The transverse-field Ising model on a 7-site fragment of the face-centred cubic lattice, at Γ = 1.5

With Pauli matrices on 7 sites, H = C − Γ Σ Xᵢ and C = Σ J ZᵢZⱼ over 13 bonds:
J = 1 on 1–2, 1–3, 1–4, 2–3, 2–5, 3–4, 3–5, 3–7, 4–5, 4–6, 4–7, 5–6, 5–7
Bound the lowest energy E₀.

Bounds are rounded outwards (lower ones down, upper ones up), and the values g(b) are rounded down before they are summed. Errors come from the printed bounds.

C is least, −5, in 14 configurations, such as {2,3,4} down, which frustrates 2–3, 3–4, 5–6, 5–7. So −5 − 7×1.5 = −15.5 ≤ E₀ ≤ −10.5, the energy with every X = 1. Give each site half of its bonds' energy, of size at most ½Σ|J|. Xᵢ anticommutes with that, so E₀ ≥ −√(1.5² + 1²) − 3×√(1.5² + 1.5²) − 3×√(1.5² + 2.5²) ≥ −16.914. That ignores frustration. Sharing out only 0.3C, and bounding the rest by C's minimum, E₀ ≥ −0.7×5 − √(1.5² + 0.3²) − 3×√(1.5² + 0.45²) − 3×√(1.5² + 0.75²) ≥ −14.759.

No off-diagonal element is positive, so E₀ ≥ min Hψ/ψ over configurations, for any ψ > 0 (Barta). Take ψ = r^(C/2) with r = 0.793. If flipping site i raises C by 2bᵢ, then Hψ/ψ = Σ g(bᵢ) with g(b) = −b/2 − 1.5×0.793ᵇ, which is at least −2.971 at b = 5, −2.249 at 3, −1.944 at 2, −1.69 at 1, −1.5 at 0, −1.392 at −1, −1.386 at −2, −1.508 at −3, −2.284 at −5. The worst configuration at each value of C:
C | configurations | down spins of the worst | Hψ/ψ
−5 | 14 | {2,3,4} | 2g(3) + 4g(1) + g(0) ≥ −12.758
−3 | 28 | {2,4} | g(5) + g(3) + g(1) + g(0) + 3g(−1) ≥ −12.586
−1 | 26 | {3,6} | g(5) + g(2) + 5g(−1) ≥ −11.875
1 | 30 | {1,3,4,5,6} | 2g(3) + 3g(−1) + g(−2) + g(−3) ≥ −11.568
3 | 18 | {4} | g(5) + g(0) + 2g(−1) + 3g(−3) ≥ −11.779
5 | 2 | {1,2} | 2g(1) + g(−1) + g(−2) + 3g(−3) ≥ −10.682
7 | 6 | {1} | g(3) + g(−1) + g(−2) + 3g(−3) + g(−5) ≥ −11.835
9 | 2 | {6} | g(2) + 5g(−3) + g(−5) ≥ −11.768
13 | 2 | {} | g(−2) + 3g(−3) + 3g(−5) ≥ −12.762
So Barta's bound is E₀ ≥ −12.762.

The eigenvector certifies −11.99633 ≤ E₀ ≤ −11.99632. It has mean X ≈ 0.89, and weight ≈ 0.34 on the 14 minima of C. Optimized Barta and Rayleigh bounds, with sizes counted after symmetry, and errors from that upper end relative to the 1.49632 that it gains below −10.5:
  log ψ ∝ C (1 parameter): −12.755 (51%) and −11.956 (2.7%)
  a weight per bond (8 parameters): −12.576 (39%) and −11.969 (1.8%)
  + ZᵢZⱼ at distance 2 (13 parameters): −12.110 (7.6%) and −11.9950 (0.088%)
  + any function of each bᵢ (21 parameters): −12.017 (1.4%) and −11.99624 (<0.01%)
Minimizing ⟨H⟩ subject only to ⟨O†O⟩ ≥ 0 needs no enumeration. It gives −12.114 (7.9%; 44 moments) with O spanned by 1 and single Paulis, −12.114 (7.9%; 96 moments) with bond ZZ too and −11.9974 (0.072%; 478 moments, 0.3 s) with all bond strings.

The two simple lower bounds at other fields, each retuned, with wC shared out among the sites and the rest bounded by C's minimum:
Γ | w | anticommutation ≥ | r | Barta ≥ | E₀ ≤
0.25 | 0.05 | −6.63 | 0.56 | −5.90 | −5.49
1 | 0.2 | −11.51 | 0.74 | −9.78 | −8.98
3 | 0.6 | −24.52 | 0.872 | −22.45 | −21.86
10 | 1 | −71.31 | 0.954 | −70.58 | −70.29